Is there a gap in a dipole-conserving chain of thin-torus type?

Each site of an infinite chain has the states |0⟩, |1⟩, |2⟩, and H = Σhᵢ, where hᵢ acts on 3 consecutive sites as P₁ + P₂, with orthogonal projectors on
P₁: |020⟩ − |101⟩
P₂: the span of |011⟩, |012⟩, |021⟩, |022⟩, |110⟩, |111⟩, |112⟩, |120⟩, |121⟩, |122⟩, |210⟩, |211⟩, |212⟩, |220⟩, |221⟩, |222⟩
Bound Δ, the infimum of the positive spectrum over all finite defects and domain walls between zero-energy states.

All bounds are rounded outwards (lower ones down, upper ones up). The percentage width comes from the printed bounds.

The moves conserve the count N(1) + 2N(2). Up to period 3, the repeating patterns on which no term acts are 0 and 001.

Upper bounds. H maps a finite defect in such patterns only to other shapes and positions of it, and any positive level among these is at least Δ. A search of thousands of defects for low levels gave these examples:
- …000 2 000… and …000 101 000… form a closed class, which stays in place. On it 2H = [[1,−1], [−1,1]]. Here there is 1 zero mode, and the next level is 1.
- …000 102 000… and …000 1101 000… form a closed class, which stays in place. On it 2H = [[1,−1], [−1,5]]. Here the lowest level is (3 − √5)/2 ≤ 0.3820.
- …000 2002 000…, …000 10102 000…, …000 20101 000… and …000 101101 000… form a closed class, which stays in place. On it 2H = [[2,−1,−1,0], [−1,2,0,−1], [−1,0,2,−1], [0,−1,−1,6]]. Here the lowest level is at most 0.1981, a root of x³ − 5x² + 6x − 1.

On 4 sites, h₁+h₂ splits the strings on which it acts into connected classes:
0011 (and 19 more with this spectrum): 1
0020 0101 (and 1 more with this spectrum): [[1,−1], [−1,1]]/2, eigenvalues 0, 1
0110 (and 35 more with this spectrum): 2
0201 1011 (and 3 more with this spectrum): [[1,−1], [−1,3]]/2, characteristic polynomial 2x² − 4x + 1, eigenvalues (2 − √2)/2, (2 + √2)/2

On 5 sites, h₁+h₂+h₃ has these classes:
00011 (and 27 more with this spectrum): 1
00020 00101 (and 4 more with this spectrum): [[1,−1], [−1,1]]/2, eigenvalues 0, 1
00110 (and 71 more with this spectrum): 2
00201 01011 (and 3 more with this spectrum): [[1,−1], [−1,3]]/2, characteristic polynomial 2x² − 4x + 1, eigenvalues (2 − √2)/2, (2 + √2)/2
01020 01101 (and 5 more with this spectrum): [[1,−1], [−1,5]]/2, characteristic polynomial x² − 3x + 1, eigenvalues (3 − √5)/2, (3 + √5)/2
01110 (and 71 more with this spectrum): 3
02001 10020 10101: [[1,0,−1], [0,1,−1], [−1,−1,2]]/2, eigenvalues 0, 1/2, 3/2
02011 10111 (and 7 more with this spectrum): [[3,−1], [−1,5]]/2, characteristic polynomial 2x² − 8x + 7, eigenvalues (4 − √2)/2, (4 + √2)/2
02020 02101 10120: [[2,−1,−1], [−1,5,0], [−1,0,5]]/2, characteristic polynomial (2x − 5)(2x² − 7x + 4), eigenvalues (7 − √17)/4, 5/2, (7 + √17)/4

Lower bounds. Let εₘ be the least nonzero level of m consecutive terms with open ends. Terms more than 2 apart commute, so their products are ≥ 0, and ‖h‖ ≤ 1. Squaring the block and adding its translates, as Knabe did, then gives Δ ≥ (mεₘ − 2²)/(m − 2), which no length below makes positive. More flexibly, a semidefinite program makes Σᵢⱼhᵢhⱼ/(m − |i − j|) − γΣhᵢ/m + Y⊗1 − 1⊗Y ≥ 0 on the block, where Y acts on the excited states of m − 1 terms, within each class of strings that they connect. Over all translates Y cancels and only distant products are missing, so H² ≥ γH and Δ ≥ γ.
m | largest matrix | εₘ ≥ | in the class of | unknowns in Y | γ | seconds
3 | 3 | 0.2928 | 00201 | 70 | fails (≈ −0.35) | 0.09
4 | 4 | 0.1980 | 020020 | 240 | fails (≈ −0.011) | 0.3
5 | 5 | 0.1980 | 0020020 | 797 | 0.104 | 9

What mattered at m = 5. Each version of that inequality is limited by a worst block state (uncertified), whose products at distance 0, 1, … add up to about the best γ, in units of its energy. With Y = 0 it has 16, 25, 18, 25, 16% of its energy on successive terms (averaged over degenerate states), whereas Y forces equal shares.
version | % of its energy in the leading parts of h | products by distance | γ
Y = 0 | P₁: 63, P₂: 37 | 1.000, −0.299, −1.008, 0.145, ≈0 | none
no products beyond distance 2 | P₁: 71, P₂: 29 | 1.000, −0.310, −0.926 | none
full | P₁: 78, P₂: 22 | 1.000, −0.194, −0.741, 0.037, 0.003 | 0.104

So 0.104 ≤ Δ ≤ 0.1981, a width of 48% of the upper bound.